Handy–Bessis bounds for the potential −1/r + 0.25r² + 0.5r³ (three dimensions, ℓ = 1)

A particle in three dimensions has H = ½p² + V(r), with V = −1/r + 0.25r² + 0.5r³ and ħ = m = 1. Its angular momentum is ℓ = 1. Bound the lowest level of this sector, E₀.

Bounds, including derived ones, are rounded outwards (lower ones down, upper ones up). Unless stated otherwise, widths come from the printed numbers.

The reduced radial function u obeys −0.5u″ + Uu = Eu, with U = r⁻² − r⁻¹ + 0.25r² + 0.5r³, and vanishes at the origin like r². The lowest state has no node, so μₜ = ∫rᵗ Gu dr, with G = r², are the moments of a positive measure. For a test function Gh, (H − E)Gh = GR with
  R = −0.5h″ − 2r⁻¹h′ + (0.5r³ + 0.25r² − r⁻¹ − E)h.
At E = E₀, ∫GRu dr = 0. Taking h = rᵗ gives
  0.5μₜ₊₃ + 0.25μₜ₊₂ − Eμₜ − μₜ₋₁ − 0.5t(t + 3)μₜ₋₂ = 0
With μ₀ = 1, in terms of E, μ₁, μ₋₁ and μ₂,
  μ₃ = 2E + 2μ₋₁ − 0.5μ₂
  μ₄ = 2 − E + 2Eμ₁ + 3μ₋₁ + 0.25μ₂
  μ₅ = 9 + 0.5E + 2μ₁ − Eμ₁ − 1.5μ₋₁ − 0.125μ₂ + 2Eμ₂
  μ₆ = (−72 − 4E + 64E² + 272μ₁ + 8Eμ₁ + 12μ₋₁ + 64Eμ₋₁ + 33μ₂ − 32Eμ₂)/16

Their Hankel matrix must be positive, also when weighted by r⁻¹. For instance,
  μ₁μ₃ − μ₂² = 2Eμ₁ − 0.5μ₁μ₂ + 2μ₁μ₋₁ − μ₂² ≥ 0
  μ₂μ₄ − μ₃² = −4E² + 2μ₂ + Eμ₂ − 8Eμ₋₁ + 2Eμ₁μ₂ + 5μ₂μ₋₁ − 4μ₋₁² ≥ 0
Where that fails, some h has R > 0, which the integral above forbids at E₀. At E = 1.7,
  h = r³ + 60r² − 270r + 316
  h′ = 3r² + 120r − 270
  h″ = 6r + 120
  R = 0.5r⁶ + 30.25r⁵ − 120r⁴ + 88.8r³ − 24r² + 390r − 567.2 + 224r⁻¹
R is positive for r > 0, with minimum 16 at r ≈ 0.817. As h > 0 too, the local energy E + R/h exceeds E, and E₀ > 1.7 (Barta).
At E = 3.6,
  h = r⁵ + 100r⁴ − 650r³ + 1100r² + 330r − 1496
  h′ = 5r⁴ + 400r³ − 1950r² + 2200r + 330
  h″ = 20r³ + 1200r² − 3900r + 2200
  R = 0.5r⁸ + 50.25r⁷ − 300r⁶ + 383.9r⁵ + 79r⁴ + 1554.5r³ − 5084r² + 3562r − 444.4 + 836r⁻¹
R is positive for r > 0, with minimum 8.5 at r ≈ 1.63. Here h changes sign at r ≈ 2.02. Kept only where h < 0, so that hR < 0, the test function is a trial state of energy below E, so E₀ < 3.6.
The table has the best bounds found as more moments are used, each with an exactly checked h. Diagonalization guides the search for E. The interval's width is relative to the first excitation energy in this sector, E₁ − E₀ ≈ 3.57.

moments up to | matrix size | E₀ | width | seconds
r⁴ | 3 | none | — | 0.02
r⁶ | 4 | [1.9, 35.9] | 9.5 | 0.06
r⁸ | 5 | [2.43, 3.3] | 0.24 | 0.04
r¹⁰ | 6 | [2.43, 2.544] | 0.032 | 0.05
r¹² | 7 | [2.5153, 2.533] | 0.0050 | 0.06
r¹⁴ | 8 | [2.5188, 2.5211] | 6.4×10⁻⁴ | 0.06
r¹⁶ | 9 | [2.51985, 2.52025] | 1.1×10⁻⁴ | 0.06
r²⁰ | 11 | [2.520122, 2.5201364] | 4.0×10⁻⁶ | 0.1
r²⁴ | 13 | [2.52013366, 2.52013393] | 7.6×10⁻⁸ | 0.2

With moments up to r¹⁰: leaving out the matrix weighted by r⁻¹ changes the unrounded width by less than 3%. Any positive factor may multiply both the measure and the test function, which changes the recursion. With moments up to r¹⁰, and factors scaled to the diagonalized state's size:

factor | E₀ | width
exp(−r) | [2.505, 2.565] | 0.017
exp(−2r) | [2.496, 2.532] | 0.010
exp(−6r) | [2.46, 2.59] | 0.036
exp(−0.4r²) | [2.5192, 2.526] | 0.0019
exp(−r²) | [2.51984, 2.52021] | 1.0×10⁻⁴
exp(−2r²) | [−193.3, 2.66] | 55

With the factor exp(−r²),
  R = −0.5h″ + (2r − 2r⁻¹)h′ + (0.5r³ − 1.75r² + 5 − r⁻¹ − E)h
  0.5μₜ₊₃ − 1.75μₜ₊₂ + [(2t + 5) − E]μₜ − μₜ₋₁ − 0.5t(t + 3)μₜ₋₂ = 0
At E = 2.5,
  h = r⁵ + 200r⁴ − 1200r³ + 4000r² − 3900r + 7500
  h′ = 5r⁴ + 800r³ − 3600r² + 8000r − 3900
  h″ = 20r³ + 2400r² − 7200r + 8000
  R = 0.5r⁸ + 98.25r⁷ − 950r⁶ + 4112.5r⁵ − 6851r⁴ + 155r³ + 11275r² − 10750r + 2650 + 300r⁻¹
R is positive for r > 0, with minimum 27 at r ≈ 1.43. Also h > 0, so E₀ > 2.5.
At E = 2.56,
  h = r³ − 5r² + 5.1r − 11.2
  h′ = 3r² − 10r + 5.1
  h″ = 6r − 10
  R = 0.5r⁶ − 4.25r⁵ + 11.3r⁴ − 6.085r³ − 13.6r² + 18.644r − 7.428 + r⁻¹
R is positive for r > 0, with minimum 0.013 at r ≈ 1.14. Here h changes sign at r ≈ 4.42, so E₀ < 2.56.

moments up to | E₀ with this factor | width | seconds
r⁴ | ≤ 3.3 | — | 0.03
r⁶ | [2.34, 2.551] | 0.059 | 0.03
r⁸ | [2.507, 2.5208] | 0.0039 | 0.05
r¹⁰ | [2.51984, 2.52021] | 1.0×10⁻⁴ | 0.05
r¹² | [2.520124, 2.520141] | 4.8×10⁻⁶ | 0.07
r¹⁴ | [2.5201330, 2.52013393] | 2.6×10⁻⁷ | 0.08

Together, these bounds put E₀ in [2.52013366, 2.52013393].

Let E* be the lowest level for ℓ = 2. With test functions r³ exp(−r²) h,
  R = −0.5h″ + (2r − 3r⁻¹)h′ + (0.5r³ − 1.75r² + 7 − r⁻¹ − E)h
  0.5μₜ₊₃ − 1.75μₜ₊₂ + [(2t + 7) − E]μₜ − μₜ₋₁ − 0.5t(t + 5)μₜ₋₂ = 0
  μ₃ = −14 + 2E + 2μ₋₁ + 3.5μ₂
  μ₄ = −47 + 7E − 18μ₁ + 2Eμ₁ + 13μ₋₁ + 12.25μ₂
  μ₅ = −150.5 + 24.5E − 61μ₁ + 7Eμ₁ + 45.5μ₋₁ + 20.875μ₂ + 2Eμ₂
At E = 4.17,
  h = r³ + 600r² − 800r + 2200
  h′ = 3r² + 1200r − 800
  h″ = 6r + 1200
  R = 0.5r⁶ + 298.25r⁵ − 1450r⁴ + 2508.83r³ + 247r² − 4476r + 2826 + 200r⁻¹
R is positive for r > 0, with minimum 48 at r ≈ 1.23. Also h > 0, so E* > 4.17.
At E = 4.4,
  h = r³ − 4.7r² + 3.5r − 11
  h′ = 3r² − 9.4r + 3.5
  h″ = 6r − 9.4
  R = 0.5r⁶ − 4.1r⁵ + 9.975r⁴ − 3.025r³ − 12.77r² + 8.8r + 0.8 + 0.5r⁻¹
R is positive for r > 0, with minimum 0.076 at r ≈ 1.29. Here h changes sign at r ≈ 4.47, so E* < 4.4.
Moments up to r¹⁴ put E* in [4.3224153, 4.32241624], and E* − E₀ in [1.80228137, 1.80228258].